A relativistic kinetic energy with a quartic potential in three dimensions

(a) A particle in three dimensions has H = √(p² + M²) + V with M = 2 and V = r⁴ + 9r³ + 2r (ħ = c = 1). Enclose its lowest energy E₀ with angular momentum ℓ = 3.
(b) As in (a), with V = 4r⁴ + 9r³ + 2r.
(c) As in (a), with V = 9r⁴ + 9r³ + 2r.

Bounds are rounded outwards (lower ones down, upper ones up), and Kato's constant is rounded down. Gaps and percentages come from the rounded numbers as printed.

(a) Writing ψ = r³Yf(r), with Y a spherical harmonic, makes f a radial function in 9 dimensions, on which |p| acts as it does there. As e^(−t|p|) preserves positivity, Barta's |p| ≥ (|p|φ)/φ holds for φ > 0. On the Poisson kernel b(b² + r²)^(−5), and on its integral over b, |p| acts as −∂/∂b. By Cauchy–Schwarz, √(p² + M²) ≥ k|p| + M√(1 − k²) for 0 ≤ k ≤ 1.

Kato's inequality has the constant 9π/8 > 7/2 here, so |p| ≥ (7/2)/r. With k = 24/25 and U = V + (24/25)((7/2)/r),
  r(U − 87/10) = r⁵ + 9r⁴ + 2r² − 87r/10 + 84/25 = r(r − 1/2)²(r² + 10r + 39/4) + (37/4)(r − 891/1480)² + 1767/236800 ≥ 0
so E₀ ≥ 87/10 + 14/25 = 463/50 = 9.26.

φ = (1/4 + r²)^(−4) gives |p| ≥ 4/(1/4 + r²). With k = 24/25 and U = V + (24/25)(4/(1/4 + r²)),
  (4r² + 1)(U − 19/2) = 4r⁶ + 36r⁵ + r⁴ + 17r³ − 38r² + 2r + 293/50 = (r − 3/5)²(4r⁴ + 204r³/5 + 1213r²/25 + 1615r/27 + 293/18) + 2434r³/3375 + 41r²/1250 ≥ 0
so E₀ ≥ 19/2 + 14/25 = 503/50 = 10.06.

φ = (9/16 + r²)^(−5) gives |p| ≥ (27/4 − 4r²/3)/(9/16 + r²). With k = 24/25 and U = V + (24/25)((27/4 − 4r²/3)/(9/16 + r²)),
  (16r² + 9)(U − 155/16) = 16r⁶ + 144r⁵ + 9r⁴ + 113r³ − 4387r²/25 + 18r + 6597/400 = (r − 11/20)²(16r⁴ + 808r³/5 + 4548r²/25 + 66057r/250 + 2607/50) + 8(r − 3/10)² + 22503r/100000 + 3/20000 ≥ 0
so E₀ ≥ 155/16 + 14/25 = 4099/400 > 10.24.

Upper bound. The state f = e^(−a²r²/2) has ⟨H⟩ ≤ √(9a²/2 + 4) + 99/(4a⁴) + 1152/(7√π·a³) + 256/(35√π·a), by concavity of the root. That is least near a = 3.64, and a = 7/2 gives E₀ ≤ √946/4 + 396/2401 + 9216/(2401√π) + 512/(245√π) < 11.20.

So 10.24 ≤ E₀ ≤ 11.20, a gap of 11% of the height above M + min V (8.99). Numerically (uncertified) E₀ ≈ 10.985. On the same scale the lower bounds 9.26, 10.06 and 10.24 miss it by 19%, 10% and 8.3%, and the upper by 2.4%.

(b) Kato's inequality has the constant 9π/8 > 7/2 here, so |p| ≥ (7/2)/r. With k = 24/25 and U = V + (24/25)((7/2)/r),
  r(U − 9) = 4r⁵ + 9r⁴ + 2r² − 9r + 84/25 = r(r − 1/2)²(4r² + 13r + 12) + (75/7)(r − 14/25)² + r²/28 ≥ 0
so E₀ ≥ 9 + 14/25 = 239/25 = 9.56.

φ = (25/64 + r²)^(−4) gives |p| ≥ 5/(25/64 + r²). With k = 24/25 and U = V + (24/25)(5/(25/64 + r²)),
  (64r² + 25)(U − 157/16) = 256r⁶ + 576r⁵ + 100r⁴ + 353r³ − 628r² + 50r + 4951/80 = r(r − 1/2)²(256r³ + 832r² + 868r + 1013) + 168(r − 271/448)² + 7409/17920 ≥ 0
so E₀ ≥ 157/16 + 14/25 = 4149/400 > 10.37.

Upper bound. The state f = e^(−a²r²/2) has ⟨H⟩ ≤ √(9a²/2 + 4) + 99/a⁴ + 1152/(7√π·a³) + 256/(35√π·a), by concavity of the root. That is least near a = 3.83, and a = 4 gives E₀ ≤ 2√19 + 99/256 + 18/(7√π) + 64/(35√π) < 11.59.

So 10.37 ≤ E₀ ≤ 11.59, a gap of 13% of the height above M + min V (9.36). Numerically (uncertified) E₀ ≈ 11.355. On the same scale the lower bounds 9.56 and 10.37 miss it by 19% and 11%, and the upper by 2.5%.

(c) Kato's inequality has the constant 9π/8 > 7/2 here, so |p| ≥ (7/2)/r. With k = 24/25 and U = V + (24/25)((7/2)/r),
  r(U − 47/5) = 9r⁵ + 9r⁴ + 2r² − 47r/5 + 84/25 = (r − 1/2)²(9r³ + 18r² + 63r/4 + 1223/96) + (49/96)(r − 41/70)² ≥ 0
so E₀ ≥ 47/5 + 14/25 = 249/25 = 9.96.

φ = (49/144 + r²)^(−4) gives |p| ≥ (14/3)/(49/144 + r²). With k = 24/25 and U = V + (24/25)((14/3)/(49/144 + r²)),
  (144r² + 49)(U − 256/25) = 1296r⁶ + 1296r⁵ + 441r⁴ + 729r³ − 36864r²/25 + 98r + 3584/25 = (r − 1/2)²(1296r⁴ + 2592r³ + 2709r² + 2790r + 51019/100) + 128(r − 7/20)² + 29r/100 + 53/400 ≥ 0
so E₀ ≥ 256/25 + 14/25 = 54/5 = 10.8.

φ = (4/9 + r²)^(−5) gives |p| ≥ (6 − 3r²/2)/(4/9 + r²). With k = 24/25 and U = V + (24/25)((6 − 3r²/2)/(4/9 + r²)),
  (9r² + 4)(U − 523/50) = 81r⁶ + 81r⁵ + 36r⁴ + 54r³ − 1071r²/10 + 8r + 10 = (r − 1/2)²(81r⁴ + 162r³ + 711r²/4 + 765r/4 + 4435/112) + (4/35)(r − 15/16)² ≥ 0
so E₀ ≥ 523/50 + 14/25 = 551/50 = 11.02.

Upper bound. The state f = e^(−a²r²/2) has ⟨H⟩ ≤ √(9a²/2 + 4) + 891/(4a⁴) + 1152/(7√π·a³) + 256/(35√π·a), by concavity of the root. That is least near a = 4.07, and a = 4 gives E₀ ≤ 2√19 + 891/1024 + 18/(7√π) + 64/(35√π) < 12.08.

So 11.02 ≤ E₀ ≤ 12.08, a gap of 11% of the height above M + min V (9.85). Numerically (uncertified) E₀ ≈ 11.847. On the same scale the lower bounds 9.96, 10.80 and 11.02 miss it by 19%, 11% and 8.4%, and the upper by 2.4%.